Six pairs in 20 levels of a triaxial oscillator, with a separable coupling

A grain has 20 twofold levels at ε₁, …, ε₂₀ = 0, 2.9, 4.4, 5.7, 6.3, 7.3, 8.9, 9.2, 10.8, 12, 12.7, 13.6, 14.9, 15.2, 15.5, 16.5, 17.1, 18, 18.4, 19. With b_i† creating a pair in level i and n_i = b_i†b_i = 0 or 1, H = Σ 2ε_i n_i − Σ G_ij b_i†b_j, where G_ij = 2·ij/400. Bound the lowest energy E of 12 electrons that are all paired (38,760 states).

Bounds are rounded outwards (lower ones down, upper ones up). Gaps come from the printed numbers.

The best single filling of six levels gives E ≤ 53.2 − 0.455 = 52.745. Second-order perturbation theory lowers that by 0.6²/21.58 + 0.57²/20.6 + 0.24²/3.66 + 0.54²/19.96 + … (84 terms) ≈ 0.394, to 52.351, which the bounds below show to be over E. ⟨H⟩ is linear in the positive matrix P_ij = ⟨b_i†b_j⟩ of trace 6, and a single pair's energies are ≥ −0.01, 5.74, 8.64, 10.95, …, so E ≥ 6·(−0.01) = −0.06. Yang's cap of 6·15/20 = 9/2 on P's eigenvalues gives E ≥ (9/2)·(−0.01) + (3/2)·5.74 ≥ 8.56.

Projected BCS gives E ≤ 50.636 and diagonalization gives E ≤ 50.586, a gain of 2.159 on the single filling, and gaps are shares of that. Minimizing ⟨H⟩ under more and more conditions that every state obeys (⪰ 0 marks a Gram matrix) gives lower bounds:
(1) P ⪰ 0, ⟨n_i⟩ ≤ 1 and Σ⟨n_i⟩ = 6 (210 moments, 70 ms): E ≥ 44.651, gap 275%. This optimum has |P(1,2)| = 1.00, above √((1 − ⟨n₁⟩)(1 − ⟨n₂⟩)) = √((1 − 1.00)(1 − 1.00)), which (2) forbids.
(2) Holes, ⟨b_i b_j†⟩ ⪰ 0 (210 moments, 80 ms): E ≥ 49.544, gap 48%.
(3) Positive density matrices for all 190 sets of two levels (400 moments, 0.6 s): E ≥ 49.544, no gain to these digits.
(4) ⟨n_i n_j⟩ ⪰ 0 and Σ_j ⟨n_i n_j⟩ = 6⟨n_i⟩ (400 moments, 0.6 s): E ≥ 50.467, gap 5.5%.
(5) The 40 matrices ⟨m b_i†b_j + (1 − m) b_j b_i†⟩ ⪰ 0, with m = n_k or 1 − n_k and i, j ≠ k (400 moments, 1 s): E ≥ 50.467, no gain to these digits.
At (5), dropping (2) gives 50.459, (3) gives 49.595 and (4) gives 49.903.

Some of the moments at some of these optima (uncertified), beside the trial states':
optimum | (1) | (2) | (4) | projected BCS | diagonalization
⟨n₁⟩ | 1.00 | 1.00 | 1.00 | 1.00 | 1.00
⟨n₃⟩ | 1.00 | 0.94 | 0.98 | 0.98 | 0.98
⟨n₄⟩ | 1.00 | 0.66 | 0.92 | 0.92 | 0.93
⟨n₅⟩ | 0.86 | 0.55 | 0.84 | 0.84 | 0.84
⟨n₆⟩ | 0.26 | 0.43 | 0.56 | 0.58 | 0.58
⟨n₇⟩ | 0.10 | 0.23 | 0.12 | 0.11 | 0.11
⟨n₈⟩ | 0.11 | 0.24 | 0.12 | 0.11 | 0.11
⟨n₉⟩ | 0.07 | 0.12 | 0.06 | 0.06 | 0.06
⟨n₁₀⟩ | 0.06 | 0.09 | 0.05 | 0.04 | 0.04
⟨n₂₀⟩ | 0.05 | 0.07 | 0.04 | 0.03 | 0.03
P(6,1) | 0.51 | 0.02 | 0.01 | 0.01 | 0.01
P(6,5) | 0.48 | 0.48 | 0.19 | 0.21 | 0.19
P(6,7) | 0.16 | 0.32 | 0.25 | 0.21 | 0.22
P(6,8) | 0.17 | 0.32 | 0.25 | 0.21 | 0.22
P(6,20) | 0.12 | 0.17 | 0.11 | 0.12 | 0.12
P's top eigenvalue | 6.00 | 2.92 | 1.72 | 1.69 | 1.68

So E is 50.467 to 50.586, with the lower bound from step (4), whose own certificate isn't printed. Other sectors are bounded by separate runs of step (5) and of the trial states. With levels 6 and 7 blocked by single electrons (energy 7.3 + 8.9) and five pairs in the rest, the total is 53.843 to 53.857. Breaking that pair changes the energy by 3.257 to 3.390, against 1.6 without interaction. With levels 5 and 7 blocked by single electrons (energy 6.3 + 8.9) and five pairs in the rest, the total is 54.279 to 54.313. Breaking that pair changes the energy by 3.693 to 3.846, against 2.6 without interaction.